Fermions at fillings 3/8, 4/9 and 2/3 of the lowest Landau level, with V₁ = 1, V₃ = 0.5 and V₇ = 0.2

Spin-polarized fermions on the infinite plane are confined to the lowest Landau level, with ν particles per flux quantum. A pair with relative angular momentum m costs Vₘ, with V₁ = 1, V₃ = 0.5 and V₇ = 0.2, and all others zero. We bound e, the least energy per particle, in this projected model.

Bounds are rounded outwards: lower ones down, and upper ones (the trial states' energies) up. Gaps and percentages come from the printed numbers.

The guiding centres Rⱼ have a structure factor s = ⟨|Σⱼ exp(ik·Rⱼ)|²⟩/N ≥ 0, averaged over angles and without the mean density's peak. Write x = k² and [f] = ∫s f exp(−x/2) dx. A particle has on average aₘ = 2ν − 2(−1)ᵐ + [Lₘ] ≥ 0 partners of relative angular momentum m, with Laguerre's Lₘ(x). The statistics make aₘ = 0 for even m. Pairs of holes can't be negative in number either, so aₘ ≥ 8 − 4/ν for odd m. With U = L₁ + 0.5L₃ + 0.2L₇ = 17/10 − (39/10)x + (57/20)x² − (5/4)x³ + (7/24)x⁴ − (7/200)x⁵ + (7/3600)x⁶ − (1/25200)x⁷, e = ½ΣVₘaₘ = 1.7ν + 1.7 + [U]/2. Since s ≥ 0, any W ≤ U has [W] ≤ [U]. A certificate is a W whose moment the constraints bound from below. Interval arithmetic proves each inequality for all x > 0.

Those are the pair constraints. For three-fermion operators O, ⟨O†O + OO†⟩ ≥ 0 gives matrix conditions on the same unknowns. T2 is for a pair with odd m and a hole with angular momentum j about it, up to some m + j. Its diagonal is aₘ/4 + [ψ] ≥ 1, where ψ = 2(i!/(i + l)!) xˡ Lᵢ⁽ˡ⁾(x)² exp(−x/2), i = min(m, j) and l = |m − j|. T1 is for three particles, up to some total angular momentum, and starts with 3a₁ + a₃ ≥ 16 − 16/(3ν).

ν = 3/8. Use T2 for m = 1 and j = 2, with ψ = x(2 − x)² exp(−x/2). The optimum with pair constraints alone violates it, with a₁/4 + [ψ] = 0.890.
W = −1.587L₀ + 0.3795L₁ − 0.83L₂ + 0.058L₃ − 0.128L₄ + 0.022L₆ + 0.215L₇ + 0.005L₈ − 0.001L₁₀ + 0.822ψ = −1.8665 − 0.0485x + 3.516x²/2 − 7.671x³/6 + 7.867x⁴/24 − 4.675x⁵/120 + 1.457x⁶/720 − 0.135x⁷/5040 − 0.04x⁸/40320 + 0.01x⁹/362880 − 0.001x¹⁰/3628800 + 0.822ψ ≤ U

x | 0.5 | 1 | 2 | 4.2 | 7 | 9.7 | 15
U | 0.323 | −0.341 | −1.034 | −2.242 | −6.572 | −33.24 | −78.50
W | −0.872 | −0.646 | −1.036 | −2.246 | −6.659 | −33.29 | −78.82

So [W] = −289297/72000 + 0.215a₇ + 0.822(a₁/4 + [ψ] − 1) + 0.058(3a₁ + a₃ − 16/9), and e ≥ 2.3375 − 289297/144000 = 47303/144000.

ν = 4/9. Use T2 for m = 1 and j = 2, with ψ = x(2 − x)² exp(−x/2). The optimum with pair constraints alone violates it, with a₁/4 + [ψ] = 0.921.
W = −0.01L₀ + 0.997L₁ − 0.006L₂ + 0.497L₃ − 0.002L₄ − 0.001L₆ + 0.2L₇ − 0.001L₈ + 0.004ψ = 1.674 − 3.854x + 5.63x²/2 − 7.413x³/6 + 6.913x⁴/24 − 4.138x⁵/120 + 1.371x⁶/720 − 0.192x⁷/5040 − 0.001x⁸/40320 + 0.004ψ ≤ U

x | 0.5 | 1 | 1.5 | 2 | 3 | 4 | 8.5 | 15
U | 0.323 | −0.341 | −0.724 | −1.034 | −1.649 | −2.159 | −17.51 | −78.50
W | 0.317 | −0.343 | −0.725 | −1.036 | −1.652 | −2.164 | −17.53 | −79.08

So [W] = −3.584 + 0.165a₃ + 0.2a₇ + 0.004(a₁/4 + [ψ] − 1) + 0.332(3a₁ + a₃ − 4), and e ≥ 221/90 − 1.792 = 1493/2250.

ν = 2/3. Use T2 for m = 1 and j = 2, with ψ = x(2 − x)² exp(−x/2). The optimum with pair constraints alone violates it, with a₁/4 + [ψ] = 0.943.
W = −1.82L₀ + 0.2775L₁ − 0.95L₂ − 0.16L₄ + 0.02L₆ + 0.21L₇ + 0.91ψ = −2.4225 + 0.6725x + 2.8x²/2 − 7.11x³/6 + 7.49x⁴/24 − 4.53x⁵/120 + 1.49x⁶/720 − 0.21x⁷/5040 + 0.91ψ ≤ U

x | 0.5 | 1 | 2.1 | 3.6 | 7 | 9.6 | 15
U | 0.323 | −0.341 | −1.095 | −1.977 | −6.572 | −31.71 | −78.50
W | −1.069 | −0.707 | −1.106 | −1.988 | −6.759 | −31.79 | −89.50

So [W] = −2.135 + 0.05(a₁ − 2) + 0.21(a₇ − 2) + 0.91(a₁/4 + [ψ] − 1), and e ≥ 17/6 − 1.0675 = 2119/1200.

Upper bounds come from Hartree–Fock states. Uniform occupation gives 2νΣVₘ, and each density wave adds its direct energy less its exchange. Laughlin's 1/p state has aₘ = 0 for m < p, so its energy is at most the largest that the constraints then allow. Five crystals that converged poorly are left out.

State | ν = 3/8 | ν = 4/9 | ν = 2/3
uniform occupation | 1.275 | 1.512 | 2.267
stripes | 0.883 (period 4.1) | 1.160 (period 4.1) | 2.061 (period 4.1)
triangular Wigner crystal | 0.815 | 1.124 | 2.021 (of holes)
triangular crystal of 2-particle bubbles | 0.904 | 1.161 | 2.088 (of holes)
domains of Laughlin's 1/3 and 2/3 | 1.326 | 1.650 | 2.234
triangular crystal of 3-particle bubbles | – | 1.264 | –

Optimized lower bounds follow, first from the pair constraints up to a given m, and last with one group of them left out.

Constraints | ν = 3/8 | ν = 4/9 | ν = 2/3 | Time
m ≤ 7 | 0.167 | 0.456 | 1.699 | 0.04 s
m ≤ 11 | 0.227 | 0.533 | 1.726 | 0.05 s
m ≤ 15 | 0.286 | 0.601 | 1.752 | 0.07 s
m ≤ 19 | 0.291 | 0.609 | 1.754 | 0.09 s
pairs and T1 to 15 | 0.331 | 0.782 | 1.754 | 0.2 s
pairs and T2 to 4 | 0.327 | 0.625 | 1.775 | 0.1 s
pairs and T2 to 10 | 0.491 | 0.814 | 1.852 | 0.5 s
pairs and T1 to 15 and T2 to 16 | 0.538 | 0.856 | 1.873 | 0.9 s
m ≤ 19 without aₘ ≥ 0 | 0.167 | 0.527 | 1.754 | –
m ≤ 19 without hole pairs | – | – | 1.677 | –

With gaps relative to the best trial energy:
At ν = 3/8, 0.538 ≤ e ≤ 0.815 (34%); T1 and T2 close 47% of the gap that pairs leave.
At ν = 4/9, 0.856 ≤ e ≤ 1.124 (24%); T1 and T2 close 48% of the gap that pairs leave.
At ν = 2/3, 1.873 ≤ e ≤ 2.021 (7.3%); T1 and T2 close 45% of the gap that pairs leave.

The first amplitudes at the relaxations' optima are uncertified, and 0 means under 0.0005.

m | 1 | 3 | 5 | 7
ν = 3/8: aₘ with pair constraints | 0.58 | 0 | 4.98 | 0
with T1 and T2 | 0.85 | 0.29 | 3.36 | 0.42
in the best trial state | 0.46 | 1.80 | 2.13 | 1.34
ν = 4/9: aₘ with pair constraints | 1.16 | 0.11 | 4.81 | 0
with T1 and T2 | 1.18 | 0.73 | 3.44 | 0.85
in the best trial state | 0.84 | 2.30 | 2.06 | 1.29
ν = 2/3: aₘ with pair constraints | 2.11 | 2.00 | 4.52 | 2.00
with T1 and T2 | 2.32 | 2.02 | 3.66 | 2.09
in the best trial state | 2.14 | 2.70 | 3.04 | 2.75